Foreseeing from small pieces where a 2-RDM bound needs help: 6 electrons in 7 orbitals of carbon suboxide with its C2–C3–C4 angle at 135°

Carbon suboxide (C₃O₂, SMILES O=C=C=C=O, with its heavy atoms numbered from the left), with its C2–C3–C4 angle set to 135°. Bond lengths in Å: C2–C3, C3–C4 1.27. We keep 6 electrons in 7 localized RHF/6-31G orbitals, and freeze the other 28. Filled in the mean field: 1 = σ(C2–C3), 2 = π(C2–C3–C4), 3 = σ(C2–C3–C4). Empty: 4 = σ*(C2–C3), 5 = outer sp(C3), 6 = outer p(C3), 7 = outer σ(C2–C3). Outer orbitals lie beyond the valence shells.

H = Σ h_pq E_pq + ½ Σ (pq|rs)(E_pq E_rs − δ_qr E_ps), where E_pq = a_p†a_q + b_p†b_q, and a and b annihilate up and down electrons. Our bounds are for this finite model, defined by these rounded integrals, with h_pq = h_qp, (pq|rs) = (qp|rs) = (rs|pq) and all others zero. Repulsion integrals under 15 were replaced by their mean field. All energies are in millihartree.
h11 = −3611, h22 = −2688, h33 = −2675, h44 = −2173, h55 = −1598, h66 = −1605, h77 = −1558, h13 = −2, h14 = 176, h15 = 107, h17 = 274, h26 = 372, h34 = 37, h35 = 394, h37 = −102, h45 = 16, h47 = −26, h57 = −52
(11|11) = 759, (11|22) = 476, (11|33) = 466, (11|44) = 712, (11|55) = 408, (11|66) = 415, (11|77) = 463, (22|22) = 454, (22|33) = 419, (22|44) = 488, (22|55) = 380, (22|66) = 409, (22|77) = 382, (33|33) = 471, (33|44) = 484, (33|55) = 438, (33|66) = 389, (33|77) = 369, (44|44) = 724, (44|55) = 435, (44|66) = 437, (44|77) = 449, (55|55) = 476, (55|66) = 385, (55|77) = 329, (66|66) = 412, (66|77) = 353, (77|77) = 394
(12|12) = 52, (13|13) = 48, (14|14) = 143, (15|15) = 15, (17|17) = 49, (23|23) = 21, (24|24) = 26, (26|26) = 59, (27|27) = 25, (34|34) = 27, (35|35) = 69, (37|37) = 18, (45|45) = 18, (46|46) = 17, (47|47) = 29, (56|56) = 39, (57|57) = 19, (67|67) = 40
(11|14) = 17, (11|15) = −41, (11|17) = −114, (11|26) = −92, (11|34) = −18, (11|35) = −89, (11|37) = 29, (11|47) = 21, (11|57) = 24, (22|14) = −45, (22|15) = −15, (22|17) = −36, (22|26) = −69, (22|35) = −70, (22|37) = 15, (22|47) = 19, (33|14) = −52, (33|15) = −18, (33|17) = −36, (33|26) = −67, (33|35) = −76, (33|37) = 15, (33|47) = 19, (44|15) = −40, (44|17) = −112, (44|26) = −111, (44|35) = −109, (44|37) = 31, (44|47) = 31, (55|13) = 38, (55|14) = −68, (55|15) = −17, (55|17) = −30, (55|26) = −53, (55|35) = −51, (55|37) = 22, (55|47) = 23, (66|14) = −62, (66|17) = −30, (66|26) = −53, (66|35) = −57, (66|37) = 15, (66|47) = 25, (77|13) = −18, (77|17) = −27, (77|26) = −34, (77|35) = −42
(12|16) = −16, (12|27) = 16, (12|56) = 21, (12|67) = 32, (13|57) = 15, (14|26) = 30, (14|35) = 33, (14|45) = −15, (14|47) = −52, (15|35) = 15, (17|26) = 30, (17|35) = 25, (23|56) = 21, (24|46) = −18, (26|35) = 45, (26|47) = −19, (27|67) = 25, (34|45) = −16, (35|47) = −20, (56|67) = 20

We want to raise a lower bound on the energy E of the lowest singlet. In a large molecule, trying every condition would be too slow. Can small pieces of it, as in the method of increments, tell us which to add? The variational 2-RDM (two-electron reduced density matrix) lower bound, or bootstrap, is a semidefinite program. Its unknowns are the one- and two-body moments (expectation values), and it minimizes ⟨H⟩ under conditions that the true state meets. The moments that it finds, the minimizer, need not be those of any state. They can be taken real, and averaged over spin rotations and the changes of orbitals' signs that leave H unchanged. We start with the sum rules ⟨N⟩ = 6, ⟨E_pq N⟩ = 6⟨E_pq⟩ and ⟨S²⟩ = 0, and with ⟨O†O⟩ ≥ 0 for every O that removes two electrons (the P condition), adds two (Q) or moves one (G). At each step we try several further conditions, and keep the cheapest that gains at least three quarters as much as the best.

For orbital 1, say, α1 = a1†a1, β1 = b1†b1, α1′ = 1 − α1, n1 = E11, m1 = 2 − n1, S1 is its spin, and z1, s1 and d1 project on zero, single and double occupation. A configuration lists the number of electrons in each orbital. The upper bound comes from a truncated configuration-interaction (CI) trial state, here CISDT (up to three electrons moved from 2220000), at −11082.972. Its main configurations, with their weights rounded down, are 2220000 99.1%, 0222000 0.20%, 2110110 0.17%, 2200200 0.11%, 2020020 0.07%, 1120011 0.04%. We build several such states with the help of full CI, which is affordable here, and pick one with a small error. Full CI also guides the search, by showing how much is left to gain. Numbers are computed in floating point unless they are called proved. Proved bounds are rounded outwards. Unproved energies and gains can be off by 1 in their last digit, as we round them so that they add up. Working uses the printed numbers, an expectation value given without working uses the unrounded moments, and a 0 may be a small number rounded.

We group each empty orbital with the filled one with which it has the largest exchange integral (pq|pq), which gives {1,4,7}, {2,6} and {3,5}. A piece is a few of these groups, with the other orbitals frozen at their mean-field occupations. P, Q and G are exact for two electrons or two holes, so the error starts with pairs of groups. We compare them with the lowest singlet of each such piece that has two to four empty orbitals.
piece | filled orbitals | largest integral that excites both | gap
{1,2,4,6,7} | σ(C2–C3) and π(C2–C3–C4) | (14|26) = 30 | 0.448
{1,3,4,5,7} | σ(C2–C3) and σ(C2–C3–C4) | (14|35) = 33 | 0.449
{2,3,5,6} | π(C2–C3–C4) and σ(C2–C3–C4) | (26|35) = 45 | 0.027
If these errors simply added, the whole bound's would be 0.924.

Step 1. P, Q and G give −11084.591, which leaves a gap of 1.619. We show a few of the moments, rounded, in units of 10⁻⁵. We mostly pick ones that differ a lot from the trial state's, or that a test below depends on.
moment | meaning | trial state | minimizer
d4 | σ*(C2–C3) doubly occupied | 224 | 266
m1m2 | holes in σ(C2–C3) times holes in π(C2–C3–C4) | 86 | 359
m1m3 | holes in σ(C2–C3) times holes in σ(C2–C3–C4) | 88 | 332
m1n4 | holes in σ(C2–C3) times electrons in σ*(C2–C3) | 900 | 1066
m1n7 | holes in σ(C2–C3) times electrons in outer σ(C2–C3) | 173 | 352
S4·S7 | spin correlation of σ*(C2–C3) and outer σ(C2–C3) | −1 | 20
E41² | a pair from σ(C2–C3) to σ*(C2–C3) | −9001 | −9334
Against the trial state, the minimizer changes the terms of H that move no electrons by +2.12. Among the others, it saves most on moving a pair from σ(C2–C3) to σ*(C2–C3) (−0.48), then a pair from π(C2–C3–C4) to outer σ(C2–C3) (−0.43), then two electrons from π(C2–C3–C4) and σ(C2–C3–C4) to outer sp(C3) and outer p(C3) (−0.39).
With K = n4 + n5 + n6 + n7 electrons excited, ⟨K(K − 1)⟩/⟨K⟩ would be 1 for double excitations alone. It is 1.00 in the trial state and 1.66 in the minimizer, whose excitations come in larger bunches.

To find the numbered tests, we scan thousands of simple inequalities at the minimizer, and pick a few that it breaks, favouring short ones with a large estimated gain.

(1) X = α4 + α7 − α1′ takes integer values, so X(X − 1) ≥ 0.
⟨½X(X − 1)⟩ = ⟨α1′ − α1′α4 − α1′α7 + α4α7⟩ = 308 − 282 − 102 + 50 = −26, which is impossible. The trial state gives 6.8.

(2) W = S1·S4 − S4·S7 vanishes unless σ*(C2–C3) has an unpaired electron. If only orbital 1 has one too, W ≥ −¾, and if only 7 has, W ≥ −¼. If both have, W is 0 in the quartet and ±½√3 in the doublets. So, rounding down, W ≥ −⅞ s4.
⟨⅞ s4 + S1·S4 − S4·S7⟩ = ⅞(38) + (−45) − 20 ≈ −32, which is impossible. The trial state gives 12.2.

Erdahl's T1 condition is ⟨O†O + OO†⟩ ≥ 0 for any sum O of products of three annihilators. The three-body terms cancel. T2 is like T1, but for products of a creator followed by two annihilators. Braces limit O to some orbitals. Doublet or quartet limits O to that spin. We can ask that a few orbitals have a positive reduced density matrix, with only the electron numbers and spins that the other orbitals can complete. Its higher moments are new unknowns, shared with any other condition on those orbitals.
A condition's cost is its number of Lagrange multipliers: one for an equation or inequality, and r(r + 1)/2 for each spin block with r rows, which makes 3724 for P, Q and G. Its gain is the rise in the bound when we add it and solve again. Its gain in its piece is defined in the same way, for the piece made of its own orbitals, with the conditions kept so far that lie there.
condition | cost | gain in its piece | gain
T1 on {2,3,5,6} | 220 | 0.009 | 0.005
T1 on {1,2,4,6,7} | 875 | 0.420 | 0.497
T1 on {1,3,4,5,7} | 875 | 0.409 | 0.704
density matrix of {2,3,5,6} | 902 | 0.027 | 0.211
quartet T2 on {1,2,4,6,7} | 1275 | 0.433 | 0.791
quartet T2 on {1,3,4,5,7} | 1275 | 0.431 | 0.999
We keep quartet T2 on {1,3,4,5,7}, and the gap falls to 0.620.

Step 2.
moment | meaning | trial state | minimizer
z2 | π(C2–C3–C4) empty | 102 | 128
m1m2 | holes in σ(C2–C3) times holes in π(C2–C3–C4) | 86 | 264
m3n6 | holes in σ(C2–C3–C4) times electrons in outer p(C3) | 171 | 303
S1·S6 | spin correlation of σ(C2–C3) and outer p(C3) | 1 | −35
E53² | a pair from σ(C2–C3–C4) to outer sp(C3) | −6748 | −7200
⟨K(K − 1)⟩/⟨K⟩ is 1.35, against 1.00 in the trial state.

The negative eigenvalues of the whole T1 matrix, over spin orbitals, add up to −957 in those units, with most weight on products of the orbitals 236 (15%), 147 (11%), 146 (7%) and 136 (7%). Those of T2 add up to −4684, led by 2†14 (4%), 1†26 (3%), 1†12 (3%) and 4†26 (3%).

(3) The spin of outer p(C3) can couple to π(C2–C3–C4) only while that holds one electron, and S2·S6 is −¾ in a singlet and ¼ in a triplet. So S2·S6 ≥ −¾ s2.
⟨¾ s2 + S2·S6⟩ = ¾(244) + (−193) = −10, which is impossible. The trial state gives 0.1.

(4) X = α2′ + α3′ − α6 takes integer values, so X(X − 1) ≥ 0.
⟨½X(X − 1)⟩ = ⟨α6 + α2′α3′ − α2′α6 − α3′α6⟩ = 228 + 58 − 227 − 77 = −18, which is impossible. The trial state gives 0.1.

T2′ extends T2 by letting each of its two squares add its own single annihilators, on any of the same orbitals, to O.
condition | cost | gain in its piece | gain
T1 on {2,3,5,6} | 220 | 0.009 | 0.047
T1 on {1,2,4,6,7} | 875 | 0.420 | 0.174
T1 on {1,3,4,5,7} | 875 | 0.003 | 0.144
quartet T2 on {1,2,4,6,7} | 1275 | 0.433 | 0.258
T2′ on {2,3,5,6} | 2928 | 0.027 | 0.053
The last addition has raised the gain of T1 on {2,3,5,6} from 0.005 to 0.047. We keep quartet T2 on {1,2,4,6,7}, and the gap falls to 0.362.

Step 3.
moment | meaning | trial state | minimizer
d5 | outer sp(C3) doubly occupied | 127 | 141
m2m3 | holes in π(C2–C3–C4) times holes in σ(C2–C3–C4) | 171 | 256
m3n6 | holes in σ(C2–C3–C4) times electrons in outer p(C3) | 171 | 258
E53² | a pair from σ(C2–C3–C4) to outer sp(C3) | −6748 | −7072
E65² | a pair from outer sp(C3) to outer p(C3) | −10 | −31
⟨K(K − 1)⟩/⟨K⟩ is 1.19, against 1.00 in the trial state.

(5) This tests the amplitude for moving two electrons from π(C2–C3–C4) and outer sp(C3) to σ(C2–C3–C4) and outer p(C3) with the T2 operators u = b5†a2a5, v = b5†a3a6 and w = b6†a3a5, writing (u,v) for ⟨u†v + vu†⟩.
(u,u) = ⟨α2α5β5′ + α2′α5′β5⟩ = ⟨α5 − α2′α5 + α2′β5 − α5β5⟩ = 265 − 62 + 56 − 141 = 118
(v,v) = ⟨α3β5′α6 + α3′β5α6′⟩ = ⟨α6 + α3′β5 − α3′α6 − β5α6⟩ = 219 + 132 − 68 − 46 = 237
(w,w) = ⟨α3α5β6′ + α3′α5′β6⟩ = ⟨α5 − α3′α5 + α3′β6 − α5β6⟩ = 265 − 256 + 61 − 46 = 24
(u,v) = ⟨a3†a6†a5a2⟩ = −174
(u,w) = ⟨−a2†b6†b5a3⟩ = 7
(v,w) = ⟨−a6†b6†b5a5⟩ = 15
For O = 4u + 3v − 2w, (O,O) = 16(118) + 9(237) + 4(24) + 24(−174) − 16(7) − 12(15) = −351, which is impossible. The trial state gives 139.

condition | cost | gain in its piece | gain
T1 on {1,2,4,6,7} | 875 | 0.002 | 0.003
T1 on {1,3,4,5,7} | 875 | 0.003 | 0.017
density matrix of {2,3,5,6} | 902 | 0.027 | 0.033
T2′ on {2,3,5,6} | 2928 | 0.027 | 0.023
The last addition has cut the gain of T1 on {1,2,4,6,7} from 0.174 to 0.003. We keep the density matrix of {2,3,5,6}, and the gap falls to 0.329.

At two of the three steps, a condition with the largest gain in its piece also gained most in the whole. But at one of those steps it shared that largest gain with one that did worse in the whole. These three additions cost 3452. Leaving out each addition in turn would lose 0.346, 0.134 and 0.033. For comparison, P, Q and G would leave 0.510 with all of T1 at a cost of 6958, or 0.148 with all of T2′ at a cost of 74781.

For the conditions that we kept, the Lagrange multipliers write H as a constant plus terms with nonnegative expectation values (a sum-of-squares certificate, too long to print). Rounding them and the trial state, checking in exact arithmetic and rounding the result outwards proves −11083.302 ≤ E ≤ −11082.972.
Evaluating the certificate in the trial state shows where the remaining gap is, rounded so as to add up: 0.029 in P, 0.023 in Q, 0.177 in G, 0.059 in quartet T2 on {1,3,4,5,7}, 0.032 in quartet T2 on {1,2,4,6,7} and 0.009 in the density matrix of {2,3,5,6}. Full CI gives −11083.110, so 0.138 of the gap is the trial state's own error.